Order of two Bloch levels at A in a tetragonal lattice with space group P422

A particle in the infinite continuum has H = −∇² + V, with

V = −0.6 C₁ + 0.8 C₂ + 0.3 C₃
C₁ = cos x + cos y
C₂ = cos x cos z + cos y cos z
C₃ = sin 2x sin y sin z − sin x sin 2y sin z

The coordinates are the phases bᵢ·r of the cell's reciprocal basis, so ∇² = ∂x² + ∂y² + 1.5∂z², with energies in units of ħ²b₁²/2m. Reciprocal vectors G = (h, j, l) have integer entries, and |G|² = h² + j² + 1.5l².

At Bloch vector k = (1/2, 1/2, 1/2), sector A is even under (x, y, z) → (−x, y, −z), and odd under (−y, x, z). Sector B is odd under (−x, y, −z) and (y, −x, z). Bound their lowest levels, E_A and E_B, and Δ = E_B − E_A.

Bounds are rounded outwards (lower ones down, upper ones up), and each term in a sum's upper bound is rounded up. Percentages, and bounds on Δ for this V, come from the printed numbers.

Term by term V ≥ −(0.6×2 + 0.8×2 + 0.3×2) = −3.4, and subdividing the cell proves V ≥ v = −2.81.

Sector A has symmetrized waves of kinetic energy 0.875, 2.875, 2.875, …, of which ten are needed.

function | kinetic energy t | mean square
f₁ = sin(x/2) sin(y/2) sin(z/2) | 0.875 | 1/8
f₂ = cos(3x/2) cos(y/2) cos(z/2) − cos(x/2) cos(3y/2) cos(z/2) | 2.875 | 1/4
f₃ = sin(3x/2) sin(y/2) sin(z/2) + sin(x/2) sin(3y/2) sin(z/2) | 2.875 | 1/4
f₄ = sin(x/2) sin(y/2) sin(3z/2) | 3.875 | 1/8
f₅ = cos(3x/2) cos(y/2) cos(3z/2) − cos(x/2) cos(3y/2) cos(3z/2) | 5.875 | 1/4
f₆ = sin(3x/2) sin(y/2) sin(3z/2) + sin(x/2) sin(3y/2) sin(3z/2) | 5.875 | 1/4
f₇ = cos(5x/2) cos(y/2) cos(z/2) − cos(x/2) cos(5y/2) cos(z/2) | 6.875 | 1/4
f₈ = cos(5x/2) cos(3y/2) cos(z/2) − cos(3x/2) cos(5y/2) cos(z/2) | 8.875 | 1/4
f₉ = cos(5x/2) cos(y/2) cos(3z/2) − cos(x/2) cos(5y/2) cos(3z/2) | 9.875 | 1/4
f₁₀ = cos(5x/2) cos(3y/2) cos(3z/2) − cos(3x/2) cos(5y/2) cos(3z/2) | 11.875 | 1/4

C₁f₁ = −f₁ + (1/2) f₃
C₂f₁ = (1/2) f₁ − (1/4) f₃ − (1/2) f₄ + (1/4) f₆
C₃f₁ = (1/8) f₂ − (1/8) f₅ − (1/8) f₇ + (1/8) f₈ + (1/8) f₉ − (1/8) f₁₀
Vf₁ = f₁ + 0.0375 f₂ − 0.5 f₃ − 0.4 f₄ − 0.0375 f₅ + 0.2 f₆ − 0.0375 f₇ + 0.0375 f₈ + 0.0375 f₉ − 0.0375 f₁₀

So f₁ has energy θ = 0.875 + 1 = 1.875, and squared couplings (after normalization) w₂ = 0.0375²×2 = 0.0028125, w₃ = 0.5²×2 = 0.5, w₄ = 0.4² = 0.16, w₅ = 0.0375²×2 = 0.0028125, w₆ = 0.2²×2 = 0.08, w₇ = 0.0375²×2 = 0.0028125, w₈ = 0.0375²×2 = 0.0028125, w₉ = 0.0375²×2 = 0.0028125 and w₁₀ = 0.0375²×2 = 0.0028125. W = V − v is nonnegative with mean 3.81 in f₁, so Cauchy–Schwarz gives W ≥ |Wf₁⟩⟨Wf₁|/⟨f₁, Wf₁⟩ (Aronszajn). This rank-one term lifts the lowest level of −∇² + v from −1.935 to at least E, for any E between that and the next level, 0.065, at which Σ w/(t + v − E) ≤ 3.81²/(E + 1.935) − 3.81. At E = −0.07 the left side is 0.5028125/0.135 + 0.16/1.135 + 0.0828125/3.135 + 0.0028125/4.135 + 0.0028125/6.135 + 0.0028125/7.135 + 0.0028125/9.135 ≤ 3.725 + 0.141 + 0.027 + 0.001 + 0.001 + 0.001 + 0.001 = 3.897 and the right is at least 3.973, so E_A ≥ −0.07. V averages 0.5 in f₃, so f₁ + u f₃ has energy (1.875 − 2 u + 6.75 u²)/(1 + 2 u²), and u = 0.28 gives E_A ≤ 1.60.

Sector B starts at t = 0.875, 2.875, 2.875, …, of which ten are needed.

function | t | mean square
g₁ = sin(x/2) sin(y/2) cos(z/2) | 0.875 | 1/8
g₂ = sin(3x/2) sin(y/2) cos(z/2) + sin(x/2) sin(3y/2) cos(z/2) | 2.875 | 1/4
g₃ = cos(3x/2) cos(y/2) sin(z/2) − cos(x/2) cos(3y/2) sin(z/2) | 2.875 | 1/4
g₄ = sin(x/2) sin(y/2) cos(3z/2) | 3.875 | 1/8
g₅ = sin(3x/2) sin(y/2) cos(3z/2) + sin(x/2) sin(3y/2) cos(3z/2) | 5.875 | 1/4
g₆ = cos(3x/2) cos(y/2) sin(3z/2) − cos(x/2) cos(3y/2) sin(3z/2) | 5.875 | 1/4
g₇ = cos(5x/2) cos(y/2) sin(z/2) − cos(x/2) cos(5y/2) sin(z/2) | 6.875 | 1/4
g₈ = cos(5x/2) cos(3y/2) sin(z/2) − cos(3x/2) cos(5y/2) sin(z/2) | 8.875 | 1/4
g₉ = cos(5x/2) cos(y/2) sin(3z/2) − cos(x/2) cos(5y/2) sin(3z/2) | 9.875 | 1/4
g₁₀ = cos(5x/2) cos(3y/2) sin(3z/2) − cos(3x/2) cos(5y/2) sin(3z/2) | 11.875 | 1/4

C₁g₁ = −g₁ + (1/2) g₂
C₂g₁ = −(1/2) g₁ + (1/4) g₂ − (1/2) g₄ + (1/4) g₅
C₃g₁ = (1/8) g₃ + (1/8) g₆ − (1/8) g₇ + (1/8) g₈ − (1/8) g₉ + (1/8) g₁₀
Vg₁ = 0.2 g₁ − 0.1 g₂ + 0.0375 g₃ − 0.4 g₄ + 0.2 g₅ + 0.0375 g₆ − 0.0375 g₇ + 0.0375 g₈ − 0.0375 g₉ + 0.0375 g₁₀

Here θ = 0.875 + 0.2 = 1.075, and w₂ = 0.1²×2 = 0.02, w₃ = 0.0375²×2 = 0.0028125, w₄ = 0.4² = 0.16, w₅ = 0.2²×2 = 0.08, w₆ = 0.0375²×2 = 0.0028125, w₇ = 0.0375²×2 = 0.0028125, w₈ = 0.0375²×2 = 0.0028125, w₉ = 0.0375²×2 = 0.0028125 and w₁₀ = 0.0375²×2 = 0.0028125. Now W has mean 3.01, and E = 0.04 lies between −1.935 and 0.065. The sum is 0.0228125/0.025 + 0.16/1.025 + 0.0828125/3.025 + 0.0028125/4.025 + 0.0028125/6.025 + 0.0028125/7.025 + 0.0028125/9.025 ≤ 0.913 + 0.157 + 0.028 + 0.001 + 0.001 + 0.001 + 0.001 = 1.102, against 3.01²/1.975 − 3.01 ≥ 1.577, so E_B ≥ 0.04. V averages 0.6 in g₄, so g₁ + u g₄ has energy (1.075 − 0.8 u + 4.475 u²)/(1 + u²), and u = 0.12 gives E_B ≤ 1.03.

So far −1.56 ≤ Δ ≤ 1.1, which leaves the order open. Now let P project on a sector's n functions of least kinetic energy, listed above or not. Ritz's upper bound ignores the rest. Schur's lower bound keeps the couplings to them, but lowers V to −2.81 among them. Aronszajn's lowers W = V + 2.81 ≥ 0 to WP(PWP)⁻¹PW, and also bounds the second level, which Temple's inequality needs.

sector | n | Ritz (upper) | Schur | Aronszajn | Temple | (upper − best lower)/splitting | time
A | 1 | 1.88 | −0.20 | −0.07 | no bound | 379% | 5 ms
A | 3 | 1.59 | 0.89 | 0.93 | no bound | 128% | 5 ms
A | 7 | 1.536 | 1.509 | 1.511 | 1.469 | 4.9% | 4 ms
A | 19 | 1.52316 | 1.52291 | 1.52291 | 1.52106 | 0.049% | 6 ms
A | 46 | 1.5229667 | 1.5229654 | 1.5229654 | 1.5229465 | 0.00025% | 12 ms
B | 1 | 1.08 | 0.03 | 0.04 | no bound | 202% | 5 ms
B | 3 | 1.07 | 0.64 | 0.68 | 0.41 | 76% | 5 ms
B | 7 | 1.0101 | 1.0069 | 1.0070 | 0.9958 | 0.60% | 5 ms
B | 19 | 1.008139 | 1.008100 | 1.008100 | 1.007802 | 0.0076% | 6 ms
B | 46 | 1.00810850 | 1.00810798 | 1.00810799 | 1.00810034 | 9.9×10⁻⁵% | 12 ms

Hence −0.51485871 ≤ Δ ≤ −0.51485690, and B is lower. Among all the levels at this k (uncertified), E_A is band 8 and E_B is band 7.

First-order perturbation theory gives Δ = −0.8. Second order gives 1.875 − 0.5028125/2 − 0.16/3 − 0.0828125/5 − 0.0028125/6 − 0.0028125/8 − 0.0028125/9 − 0.0028125/11 ≈ 1.5523 for A, which is provably too high, by about 5.7% of |Δ|. For B it gives 1.075 − 0.0228125/2 − 0.16/3 − 0.0828125/5 − 0.0028125/6 − 0.0028125/8 − 0.0028125/9 − 0.0028125/11 ≈ 0.9923, which is provably too low, by about 3.1% of |Δ|.

By Hellmann–Feynman, ⟨C⟩ is a level's slope in that term's amplitude. The means in the converged states are uncertified, and the last column is proved.

term | mean in f₁ | in state A | in g₁ | in state B | Δ without the term
C₁ | −1 | −0.36 | −1 | −0.92 | [−0.800, −0.799]
C₂ | 1/2 | 0.09 | −1/2 | −0.58 | [−0.000001, 0.000001]
C₃ | 0 | −0.06 | 0 | −0.03 | [−0.520, −0.519]